The Neumann gap of a decomino

· · A · · ·
· B C D · ·
E F G H I J

With ∂ψ/∂n = 0 on the boundary of these 10 unit squares, the continuum −∇² has λ₁ = 0. Bound λ₂. Refine the bounds with high-order elements.

Bounds are rounded outwards (lower ones down, upper ones up). Widths come from the printed bounds.

Let m be the mean of ψ on a square. Over adjacent pairs, Σ(m − m′)² ≤ ∫|∇ψ|², and the variance within the squares is at most ∫|∇ψ|²/π². Adding the variances between and within them gives 1/λ₂ ≤ 1/a + 1/π², where a is the gap of the squares' graph Laplacian.

Dropping BF and DH leaves a tree. Join every pair of squares by its path. By Cauchy–Schwarz, 10/a is at most the largest total length of the paths through one link.

link | smaller side | sizes | each side's summed distances to it | total length
CG | ABCD | 4, 6 | 3, 9 | 4×6 + 6×3 + 4×9 = 78
GH | HIJ | 3, 7 | 3, 10 | 3×7 + 7×3 + 3×10 = 72
HI | IJ | 2, 8 | 1, 17 | 2×8 + 8×1 + 2×17 = 58
FG | EF | 2, 8 | 1, 13 | 2×8 + 8×1 + 2×13 = 50
IJ | J | 1, 9 | 0, 25 | 9 + 25 = 34
EF | E | 1, 9 | 0, 21 | 9 + 21 = 30
AC | A | 1, 9 | 0, 17 | 9 + 17 = 26
BC | B | 1, 9 | 0, 17 | 9 + 17 = 26
CD | D | 1, 9 | 0, 17 | 9 + 17 = 26

So a ≥ 5/39 and λ₂ ≥ 0.126. The full Laplacian has the diagonal (1, 2, 4, 2, 1, 3, 3, 3, 2, 1). With 0.292 taken off it, the pivots are 0.708, 1.71, 1.71, 1.12, 0.708, 0.405, −3.89, 3.41, 1.42, 0.0014. Only G's is negative, so a > 0.292 and λ₂ ≥ 0.283. From above, try a bilinear ψ with these corner values:

  ·   ·  −5  −5   ·   ·   ·
  ·  −8  −6  −2   1   ·   ·
−13 −10  −6   0   7  18  22
−13 −11  −6   1  10  18  22

Summed from A to J, ∫|∇ψ|² = (46 + 64 + 160 + 262 + 40 + 124 + 256 + 412 + 564 + 96)/6 = 1012/3, ∫ψ² = (748 + 2056 + 520 + 208 + 4990 + 2512 + 400 + 934 + 6600 + 14448)/36 = 8354/9 and ∫ψ = 1. Without its mean, ψ gives λ₂ ≤ 0.364. On triangles of diameter h, Crouzeix–Raviart elements with Liu's correction, and conforming linear ones, give these lower and upper bounds:

h | edges | lower | upper | width/upper | time
1 | 69 | 0.308 | 0.363 | 15% | 8 ms
1/2 | 258 | 0.322 | 0.344 | 6.4% | 10 ms
1/4 | 996 | 0.3285 | 0.3363 | 2.3% | 40 ms
1/8 | 3912 | 0.3308 | 0.3338 | 0.90% | 0.2 s (also bounding λ₃ to λ₆)

The finest mesh also proves λ₃ ≥ ρ = 0.762. For a normalized trial state u of energy Λ < ρ and a field σ with div σ = −Λu and σ·n = 0 on the walls, let η² = ∫|σ − ∇u|². Lehmann–Goerisch gives 1/λ₂ ≤ 1/Λ + ρη²/(Λ²(ρ − Λ)).

degree | triangles | η² | lower | upper Λ | width/upper | time
2 | 40 | 0.0054 | 0.3267 | 0.3361 | 2.8% | 10 ms
3 | 136, graded | 7.3×10⁻⁵ | 0.33219 | 0.332327 | 0.041% | 30 ms
4 | 232, graded | 2.05×10⁻⁶ | 0.3322718 | 0.33227553 | 0.0011% | 50 ms